Ising triangular tube, with J₁, J₂, J₃, J₄, J₅ and h

Each cell of an infinite triangular tube has spins a, b and c, each ±1. A prime marks a spin of the previous cell. The energy is the sum over cells of w = J₁(ab + bc + ac) + J₂(aa′ + bb′ + cc′) + J₃(ab′ + bc′ + ca′) + J₄abc + J₅(aba′b′ + bcb′c′ + aca′c′) − h(a + b + c). Bound the least energy per cell, E₀, over all sequences, for (J₁, J₂, J₃, J₄, J₅, h) = (2, −2, 2, −1, 1, 4), (1, 2, 1, 1, −2, 5) and (3, 5, 1, −1, 7, 6).

A sequence is a walk v → v′ on 8 states, the last cell, and w(x) is the cost of appending x. For any function u, u(v′) − u(v) telescopes, so E₀ ≥ min [w + u(v′) − u(v)] over all steps. Any cycle's mean cost is an upper bound, and the best u reaches the minimum mean cycle.

For (2, −2, 2, −1, 1, 4), no step is cheaper than appending ++− to +−−, so E₀ ≥ −2 − 2 − 6 + 1 − 1 − 4 = −14. Howard's policy iteration chooses one step p from each state, at first the cheapest. It keeps the best cycle, reroutes the states that miss it, and solves u(v) = w − (cycle mean) + u(v′) along p. The next round takes the steps of least w + u(v′). The table gives each round's p, after rerouting, and its u.

v | w(+++) | w(++−) | w(+−+) | w(+−−) | w(−++) | w(−+−) | w(−−+) | w(−−−) | p₁ | u₁ | p₂ | u₂
+++ | −4 | −6 | −6 | 0 | −6 | 0 | 0 | 22 | ++− | 4 | −++ | 5
++− | −8 | −10 | 2 | 0 | −6 | −8 | 12 | 18 | ++− | 0 | −+− | 0
+−+ | −8 | −6 | −10 | −8 | 2 | 12 | 0 | 18 | +−− | −2 | +−− | 0
+−− | −8 | −14 | −6 | −4 | 6 | 0 | 8 | 18 | ++− | −4 | ++− | −3
−++ | −8 | 2 | −6 | 12 | −10 | 0 | −8 | 18 | −−+ | −4 | −−+ | 0
−+− | −8 | −6 | 6 | 8 | −14 | −4 | 0 | 18 | −++ | −8 | −++ | −3
−−+ | −8 | 6 | −14 | 0 | −6 | 8 | −4 | 18 | +−+ | −6 | +−+ | −3
−−− | −4 | −6 | −6 | 0 | −6 | 0 | 0 | 22 | ++− | 4 | −++ | 5

Gaps are relative to the full range of the energy per cell, from the minimum to the maximum mean cycle, 33.
Round 1: repeating (++−) gives E₀ ≤ −10. The worst step, ++− → −+−, gives E₀ ≥ −8 − 8 = −16, a gap of 18%.
Round 2: repeating (−+− −++ −−+ +−+ +−− ++−) gives E₀ ≤ −11. Take u = u₂. Then no excess Δ = w + u(v′) − u(v) + 11 is negative:

v | u | Δ(+++) | Δ(++−) | Δ(+−+) | Δ(+−−) | Δ(−++) | Δ(−+−) | Δ(−−+) | Δ(−−−)
+++ | 5 | 7 | 0 | 0 | 3 | 0 | 3 | 3 | 33
++− | 0 | 8 | 1 | 13 | 8 | 5 | 0 | 20 | 34
+−+ | 0 | 8 | 5 | 1 | 0 | 13 | 20 | 8 | 34
+−− | −3 | 11 | 0 | 8 | 7 | 20 | 11 | 19 | 37
−++ | 0 | 8 | 13 | 5 | 20 | 1 | 8 | 0 | 34
−+− | −3 | 11 | 8 | 20 | 19 | 0 | 7 | 11 | 37
−−+ | −3 | 11 | 20 | 0 | 11 | 8 | 19 | 7 | 37
−−− | 5 | 7 | 0 | 0 | 3 | 0 | 3 | 3 | 33

Δ vanishes along +−− → ++− → −+− → −++ → −−+ → +−+ → +−−, which repeats (++− −+− −++ −−+ +−+ +−−), so E₀ = J₂ − J₁ − 3J₃ − J₅ = −11. No other cycle ties. A cheapest fault, …(++− −+− −++ −−+ +−+ +−−) ++− ++− −+− −++ −−+ +−+ +−− (++− −+− −++ −−+ +−+ +−−)…, pays 1 on ++− → ++−. Now vary h ≥ 0 alone. As E₀ is concave, certificates at the crossings and limits (not shown) prove the whole table.

a ground state | E₀ | range
(++− −+− −++ −−+ +−+ +−−) | −11 | 0 ≤ h ≤ 5
(++−) | −6 − h | 5 ≤ h ≤ 7
(+++) | 8 − 3h | h ≥ 7

For (1, 2, 1, 1, −2, 5), no step is cheaper than appending +++ to −−−, so E₀ ≥ 3 − 6 − 3 + 1 − 6 − 15 = −26.

v | w(+++) | w(++−) | w(+−+) | w(+−−) | w(−++) | w(−+−) | w(−−+) | w(−−−) | p₁ | u₁ | p₂ | u₂ | p₃ | u₃
+++ | −8 | −2 | −2 | 4 | −2 | 4 | 4 | 2 | +++ | 0 | −−− | 0 | −−− | 0
++− | −6 | −8 | −4 | 10 | −8 | 6 | −6 | 16 | −−+ | −2 | −−+ | 6 | −−+ | 6
+−+ | −6 | −8 | −8 | 6 | −4 | −6 | 10 | 16 | ++− | −2 | ++− | 10 | +++ | 6
+−− | −12 | −6 | −2 | 4 | −18 | 4 | 8 | 22 | +++ | −4 | +++ | 0 | +++ | 0
−++ | −6 | −4 | −8 | −6 | −8 | 10 | 6 | 16 | +−+ | −2 | +−+ | 14 | +++ | 6
−+− | −12 | −2 | −18 | 8 | −6 | 4 | 4 | 22 | +++ | −4 | +++ | 0 | +++ | 0
−−+ | −12 | −18 | −6 | 4 | −2 | 8 | 4 | 22 | +++ | −4 | +++ | 0 | +++ | 0
−−− | −26 | −8 | −8 | 10 | −8 | 10 | 10 | 20 | +++ | −18 | +++ | −14 | +++ | −14

Gaps are relative to the full range, 32.
Round 1: repeating (+++) gives E₀ ≤ −8. A worst step, +++ → −−−, gives E₀ ≥ 2 − 18 = −16, a gap of 25%.
Round 2: repeating (−−− +++) gives E₀ ≤ −12. A worst step, −++ → +++, gives E₀ ≥ −6 − 14 = −20, a gap of 25%.
Round 3: repeating (−−− +++) gives E₀ ≤ −12. Take u = u₃. Then no excess Δ = w + u(v′) − u(v) + 12 is negative:

v | u | Δ(+++) | Δ(++−) | Δ(+−+) | Δ(+−−) | Δ(−++) | Δ(−+−) | Δ(−−+) | Δ(−−−)
+++ | 0 | 4 | 16 | 16 | 16 | 16 | 16 | 16 | 0
++− | 6 | 0 | 4 | 8 | 16 | 4 | 12 | 0 | 8
+−+ | 6 | 0 | 4 | 4 | 12 | 8 | 0 | 16 | 8
+−− | 0 | 0 | 12 | 16 | 16 | 0 | 16 | 20 | 20
−++ | 6 | 0 | 8 | 4 | 0 | 4 | 16 | 12 | 8
−+− | 0 | 0 | 16 | 0 | 20 | 12 | 16 | 16 | 20
−−+ | 0 | 0 | 0 | 12 | 16 | 16 | 20 | 16 | 20
−−− | −14 | 0 | 24 | 24 | 36 | 24 | 36 | 36 | 32

Δ vanishes along −−− → +++ → −−−, which repeats (+++ −−−), so E₀ = 3J₁ − 3J₂ − 3J₃ + 3J₅ = −12. The only other such cycles, (++− −−+), (+−+ −+−) and (+−− −++), share no state with it or each other, so there is no residual entropy. Now vary J₄ alone.

a ground state | E₀ | range
(+++) | J₄ − 9 | J₄ ≤ −3
(+++ −−−) | −12 | −3 ≤ J₄ ≤ 5
(++−) | −7 − J₄ | J₄ ≥ 5

For (3, 5, 1, −1, 7, 6), no step is cheaper than appending +++ to +−−, so E₀ ≥ 9 − 5 − 1 − 1 − 7 − 18 = −23.

v | w(+++) | w(++−) | w(+−+) | w(+−−) | w(−++) | w(−+−) | w(−−+) | w(−−−) | p₁ | u₁ | p₂ | u₂
+++ | 29 | −9 | −9 | −11 | −9 | −11 | −11 | 31 | +−− | 18 | ++− | 12
++− | −11 | 27 | −17 | 1 | −21 | −3 | 9 | 15 | −++ | 0 | −++ | 0
+−+ | −11 | −21 | 27 | −3 | −17 | 9 | 1 | 15 | ++− | 0 | ++− | 0
+−− | −23 | −13 | −9 | 37 | −1 | −11 | −7 | 27 | ++− | 8 | ++− | 8
−++ | −11 | −17 | −21 | 9 | 27 | 1 | −3 | 15 | +−+ | 0 | +−+ | 0
−+− | −23 | −9 | −1 | −7 | −13 | 37 | −11 | 27 | +++ | 16 | −++ | 8
−−+ | −23 | −1 | −13 | −11 | −9 | −7 | 37 | 27 | +++ | 16 | +−+ | 8
−−− | −7 | −21 | −21 | 1 | −21 | 1 | 1 | 67 | ++− | 0 | ++− | 0

Gaps are relative to the full range, 88.
Round 1: repeating (−++ +−+ ++−) gives E₀ ≤ −21. A worst step, −+− → −++, gives E₀ ≥ −13 − 16 = −29, a gap of 9.1%.
Round 2: repeating (−++ +−+ ++−) gives E₀ ≤ −21. Take u = u₂. Then no excess Δ = w + u(v′) − u(v) + 21 is negative:

v | u | Δ(+++) | Δ(++−) | Δ(+−+) | Δ(+−−) | Δ(−++) | Δ(−+−) | Δ(−−+) | Δ(−−−)
+++ | 12 | 50 | 0 | 0 | 6 | 0 | 6 | 6 | 40
++− | 0 | 22 | 48 | 4 | 30 | 0 | 26 | 38 | 36
+−+ | 0 | 22 | 0 | 48 | 26 | 4 | 38 | 30 | 36
+−− | 8 | 2 | 0 | 4 | 58 | 12 | 10 | 14 | 40
−++ | 0 | 22 | 4 | 0 | 38 | 48 | 30 | 26 | 36
−+− | 8 | 2 | 4 | 12 | 14 | 0 | 58 | 10 | 40
−−+ | 8 | 2 | 12 | 0 | 10 | 4 | 14 | 58 | 40
−−− | 0 | 26 | 0 | 0 | 30 | 0 | 30 | 30 | 88

Δ vanishes along +−+ → ++− → −++ → +−+, which repeats (++− −++ +−+), so E₀ = −J₁ − J₂ − J₃ − J₄ − J₅ − h = −21. No other cycle ties. A cheapest fault, …(++− −++ +−+) ++− +−+ (++− −++ +−+)…, pays 4 on ++− → +−+. Now vary h ≥ 0 alone.

a ground state | E₀ | range
(+−− −+− −−+) | h − 17 | 0 ≤ h ≤ 1
(++− −++ +−+) | −15 − h | 1 ≤ h ≤ 17
(+++ ++−) | 2 − 2h | 17 ≤ h ≤ 45
(+++) | 47 − 3h | h ≥ 45